Cluster expansion of a lattice gas on the star lattice: how to share the energy among clusters

The infinite star lattice has sites (0,−5), (−5,0), (5,0), (3,1), (1,3), (0,5), repeated with periods (4,4) and (−4,8), with metric R² = x² + xy + y². Each site has an occupation n = 0 or 1, and H = Σ V nᵢnⱼ + Σ W nᵢnⱼnₖ + Σ Y nᵢnⱼnₖnₗ − Σ μ nᵢ, counting each pair once, with couplings labelled by symmetry class. W acts on every image of the equilateral triangle (4,−1), (5,0), (3,1) (1/3 per site). Y acts on every image of the 4-site cluster (4,−1), (5,0), (3,1), (1,3) (1 per site).

class | R² | example | pairs per site
1 | 3 | (5,0) to (3,1) | 1
2 | 4 | (3,1) to (1,3) | 1/2

Bound the ground-state energy per site, E₀, for (V₁, V₂, W, Y, μ) = (5, 3, 3, 1, 9), (10, 1, −5, −3, 6) and (10, 7, −5, −2, 15).

With spatial averages θ = ⟨n⟩, P = ⟨nᵢnⱼ⟩, T = ⟨nᵢnⱼnₖ⟩ and U = ⟨nᵢnⱼnₖnₗ⟩, the energy per site is E = V₁P₁ + (1/2)V₂P₂ + (1/3)WT + YU − μθ. If a cluster's energy ε averages to E over its symmetry images, then E₀ ≥ min ε. Equal shares divide each coefficient by the number of such terms in the cluster. Optimized shares, from a linear program, move weight between terms that are congruent under the lattice's symmetries. Consistent marginals also allow differences of congruent products that are not in H, which average to zero too. Every bound is checked exactly on all states. The clusters need not be nested, and a site's letter also stands for its value.

sites | cluster | terms in θ, P₁, P₂, T, U | states up to symmetry
6 | a (4,−3), b (4,−1), c (5,0), d (7,0), e (3,1), f (1,3) | 6, 3, 3, 1, 3 | 20
10 | a (4,−3), b (4,−1), c (5,0), d (7,0), e (3,1), f (1,3), g (−3,4), k (−1,4), l (0,5), m (0,7) | 10, 6, 5, 2, 6 | 288
12 | a (5,−5), b (3,−4), c (4,−3), d (4,−1), e (9,−1), f (5,0), g (7,0), k (3,1), l (8,1), m (1,3), o (−1,4), p (0,5) | 12, 12, 3, 4, 6 | 752

The 6-site cluster can be checked by hand. The table below lists its states up to symmetry, with their sums of the terms in θ, P₁, P₂, T, U, and their energies.
For (5, 3, 3, 1, 9), equal shares for (θ, P₁, P₂, T, U) are (−3/2, 5/3, 1/2, 1, 1/3), which gives ε₁ ≥ −11/2. Adding (a + d + f) − (b + c + e), which averages to 0, gives ε₁′ ≥ −23/6.
For (10, 1, −5, −3, 6), equal shares are (−1, 10/3, 1/6, −5/3, −1), which gives ε₂ ≥ −23/6. Adding (a + d + f) − (b + c + e), which averages to 0, gives ε₂′ ≥ −2.
For (10, 7, −5, −2, 15), equal shares are (−5/2, 10/3, 7/6, −5/3, −2/3), which gives ε₃ ≥ −53/6. Adding (5/3)(a + d + f) − (5/3)(b + c + e), which averages to 0, gives ε₃′ ≥ −35/6.

abcdef | sums of its terms | 6ε₁ | 6ε₁′ | 6ε₂ | 6ε₂′ | 6ε₃ | 6ε₃′
000000 | 0, 0, 0, 0, 0 | 0 | 0 | 0 | 0 | 0 | 0
000001 | 1, 0, 0, 0, 0 | −9 | −3 | −6 | 0 | −15 | −5
000010 | 1, 0, 0, 0, 0 | −9 | −15 | −6 | −12 | −15 | −25
000011 | 2, 0, 1, 0, 0 | −15 | −15 | −11 | −11 | −23 | −23
000101 | 2, 0, 0, 0, 0 | −18 | −6 | −12 | 0 | −30 | −10
000110 | 2, 0, 0, 0, 0 | −18 | −18 | −12 | −12 | −30 | −30
000111 | 3, 0, 1, 0, 0 | −24 | −18 | −17 | −11 | −38 | −28
001010 | 2, 1, 0, 0, 0 | −8 | −20 | 8 | −4 | −10 | −30
001011 | 3, 1, 1, 0, 0 | −14 | −20 | 3 | −3 | −18 | −28
001111 | 4, 1, 2, 0, 0 | −20 | −20 | −2 | −2 | −26 | −26
010101 | 3, 0, 0, 0, 0 | −27 | −21 | −18 | −12 | −45 | −35
010110 | 3, 1, 0, 0, 0 | −17 | −23 | 2 | −4 | −25 | −35
010111 | 4, 1, 1, 0, 0 | −23 | −23 | −3 | −3 | −33 | −33
011010 | 3, 3, 0, 1, 0 | 9 | −9 | 32 | 14 | 5 | −25
011011 | 4, 3, 1, 1, 1 | 5 | −7 | 21 | 9 | −7 | −27
011111 | 5, 3, 2, 1, 2 | 1 | −5 | 10 | 4 | −19 | −29
100101 | 3, 0, 0, 0, 0 | −27 | −9 | −18 | 0 | −45 | −15
100111 | 4, 0, 1, 0, 0 | −33 | −21 | −23 | −11 | −53 | −33
101111 | 5, 1, 2, 0, 0 | −29 | −23 | −8 | −2 | −41 | −31
111111 | 6, 3, 3, 1, 3 | −3 | −3 | −1 | −1 | −31 | −31

For (5, 3, 3, 1, 9), take vacancies only where x ≡ 1 mod 4 (6-site cell). Its moments (θ, P₁, P₂, T, U) are (2/3, 1/3, 1/3, 0, 0), so E₀ ≤ −23/6. The table gives a lowest state of each cluster under equal shares, and its lower bounds. Gaps, in brackets, are relative to the ordering energy (a uniformly random configuration’s energy minus this one’s), −43/16 + 23/6 = 55/48. Consistent marginals gain nothing over optimized shares on these clusters.

sites | lowest state | equal | optimized
6 | 100111 | −11/2 (145%) | −23/6
10 | 1001101011 | −51/10 (111%) | −23/6
12 | 011011011011 | −13/3 (44%) | −23/6

So E₀ = −23/6. On 6 sites equal shares pick 100111, which, averaged over the cluster's symmetries, gives ⟨b⟩ = 1/3 but ⟨a⟩ = 1, although these are congruent.

For (10, 1, −5, −3, 6), take particles only where x ≡ 3 mod 4 (6-site cell). Its moments are (1/3, 0, 0, 0, 0), so E₀ ≤ −2. Gaps, in brackets, are relative to the ordering energy, −37/48 + 2 = 59/48. Consistent marginals gain nothing over optimized shares on these clusters. An entry “same” repeats the bound to its left.

sites | lowest state | equal | optimized
6 | 100111 | −23/6 (149%) | −2
10 | 1001101011 | −7/2 (122%) | −2
12 | 001000011001 | −2 | same

So E₀ = −2.

For (10, 7, −5, −2, 15), take particles only where 2x + y ≡ 1, 2 mod 6 (6-site cell). Its moments are (1/2, 1/6, 0, 0, 0), so E₀ ≤ −35/6. Gaps, in brackets, are relative to the ordering energy, −107/24 + 35/6 = 11/8. Consistent marginals gain nothing over optimized shares on these clusters.

sites | lowest state | equal | optimized
6 | 100111 | −53/6 (218%) | −35/6
10 | 1001101011 | −83/10 (179%) | −35/6
12 | 011011011011 | −20/3 (61%) | −35/6

So E₀ = −35/6.

The linear programs for the two largest clusters took 0.1 s on 10 sites and 0.2 s on 12 sites.